An electron in a layer with image forces, an electric field, a magnetic field and a Robin wall: local-energy bounds

In effective atomic units, H = −½ d²/dz² − 0.25/z + 10z + 2z² acts in the 1D continuum region 0 < z < 1, with ψ = 0 at z = 0 and ∂ψ/∂z = −2ψ at z = 1. The 1/z term is the attraction to an image charge. The electric force is 10, towards the left wall. A magnetic field B = 2 lies in the plane of the walls, and the momentum along them centres its parabola at z = 0. Bound E, the second level, from both sides.

Bounds are rounded outwards (lower ones down, upper ones up). Gaps come from the printed numbers.

Put z = x and write ψ = f(x). On 0 < x < 1,
  Hf = [−2x f″ − (1 − 40x² − 8x³)f]/(4x).
The boundary conditions are f(0) = 0 and f′(1) = −2f(1). Any such f with one simple node and a bounded local energy e = Hf/f is the second eigenfunction of H − e, with eigenvalue 0, so E lies between the extremes of e. The node is put at x = 15/28. For e to stay finite, f needs f″(0) = −½f′(0) and f″(15/28) = 0.

The simplest choice is f = 1246500x − 311625x² − 9939920x³ + 14644532x⁴ − 5808656x⁵ = x(15 − 28x)(83100 + 134345x − 411884x² + 207452x³). Then e = (7972711 − 4562196x + 5831148x² − 15400600x³ + 5003008x⁴ + 1659616x⁵)/(332400 + 537380x − 1647536x² + 829808x³), which is least at x = 1 and greatest at x = 0, so 9.6 ≤ E ≤ 24.0.

Degree 6 allows:
  f = x(15 − 28x)(2100 + 3395x − 10894x² + 6297x³ − 560x⁴) = 31500x − 7875x² − 258470x³ + 399487x⁴ − 184716x⁵ + 15680x⁶,
  f′ = 31500 − 15750x − 775410x² + 1597948x³ − 923580x⁴ + 94080x⁵,
  f″ = −15750 − 1550820x + 4793844x² − 3694320x³ + 470400x⁴,
  4x·Hf = 3109515x² − 8069218x³ + 6926153x⁴ − 11157884x⁵ + 13896040x⁶ − 4192744x⁷ − 850528x⁸ + 125440x⁹,
  e = (207301 − 150986x + 179903x² − 408040x³ + 164728x⁴ + 27976x⁵ − 4480x⁶)/(8400 + 13580x − 43576x² + 25188x³ − 2240x⁴).
Expand both polynomials in x^j(1 − x)^(6 − j):
j | numerator | denominator | ratio
0 | 207301 | 8400 | 24.7
1 | 1092820 | 63980 | 17.1
2 | 2534488 | 150324 | 16.9
3 | 2947732 | 154684 | 19.1
4 | 1619681 | 73668 | 22.0
5 | 341800 | 15080 | 22.7
6 | 16402 | 1352 | 12.1
The denominators are positive, so f has no other zero and e is a weighted mean of the ratios. Rows 6 and 0 prove 12.1 ≤ E ≤ 24.7.

Degree 10 does better:
  f = x(15 − 28x)(900 + 1455x − 2916x² − 2991x³ + 4718x⁴ + 3079x⁵ − 7640x⁶ + 4460x⁷ − 896x⁸) = 13500x − 3375x² − 84480x³ + 36783x⁴ + 154518x⁵ − 85919x⁶ − 200812x⁷ + 280820x⁸ − 138320x⁹ + 25088x¹⁰,
  f′ = 13500 − 6750x − 253440x² + 147132x³ + 772590x⁴ − 515514x⁵ − 1405684x⁶ + 2246560x⁷ − 1244880x⁸ + 250880x⁹,
  f″ = −6750 − 506880x + 441396x² + 3090360x³ − 2577570x⁴ − 8434104x⁵ + 15725920x⁶ − 9959040x⁷ + 2257920x⁸,
  4x·Hf = 1017135x² − 258312x³ − 6244503x⁴ + 1594422x⁵ + 17749607x⁶ − 24776044x⁷ + 17436644x⁸ − 13097352x⁹ + 9601216x¹⁰ − 3286240x¹¹ − 103040x¹² + 200704x¹³,
  e = (67809 + 109356x − 212169x² − 289754x³ + 642433x⁴ − 452528x⁵ + 317724x⁶ − 280072x⁷ + 117280x⁸ − 160x⁹ − 7168x¹⁰)/(3600 + 5820x − 11664x² − 11964x³ + 18872x⁴ + 12316x⁵ − 30560x⁶ + 17840x⁷ − 3584x⁸).
Expand both polynomials in x^j(1 − x)^(10 − j):
j | numerator | denominator | ratio
0 | 67809 | 3600 | 18.836
1 | 787446 | 41820 | 18.829
2 | 3823440 | 202716 | 18.861
3 | 10086790 | 536244 | 18.810
4 | 16099217 | 853412 | 18.865
5 | 16302496 | 861640 | 18.920
6 | 10717105 | 568200 | 18.862
7 | 4614334 | 245156 | 18.822
8 | 1257278 | 66500 | 18.906
9 | 193702 | 10244 | 18.909
10 | 12751 | 676 | 18.862
Rows 3 and 5, rounded outwards, prove 18.810 ≤ E ≤ 18.921. Subdivision sharpens that to 18.835 ≤ E ≤ 18.888, with e least near x = 0.02.

The next level is Δ ≈ 19.2 higher. Polynomials that share a numerical solution's node, near x = 0.5354, are fitted to flatten e about its energy. Checked exactly, they give:
degree | lower | upper | gap/Δ | seconds
7 | 18.3 | 19.6 | 0.068 | 0.01
9 | 18.825 | 18.911 | 0.0045 | 0.02
11 | 18.8638 | 18.8668 | 1.6e-4 | 0.02
13 | 18.865223 | 18.865271 | 2.5e-6 | 0.04
16 | 18.86524710 | 18.86524733 | 1.2e-8 | 0.06

At E ≈ 18.87 the eigenfunction's series begins x − 0.25x² − 6.27x³ + 2.71x⁴ + 11.7x⁵, and f/13500 begins x − 0.25x² − 6.26x³ + 2.72x⁴ + 11.4x⁵. The printed f of degree 10 has ⟨z⟩ ≈ 0.6040, against 0.6042 for the eigenfunction (both uncertified). Its bounds are 0.0028 Δ apart, while its mean energy is only 2.8e-7 Δ below E (from unrounded values). With the node held at 15/28, the fit of degree 16 gives only 18.838 ≤ E ≤ 18.884, a gap of 0.0024 Δ.

Local-energy bounds on the same level with ∂ψ/∂z = −σψ at z = 1:
σ | lower | upper
0 | 16.824 | 16.825
1 | 17.949 | 17.950
10 | 22.150 | 22.151
∞ (ψ = 0) | 24.695 | 24.696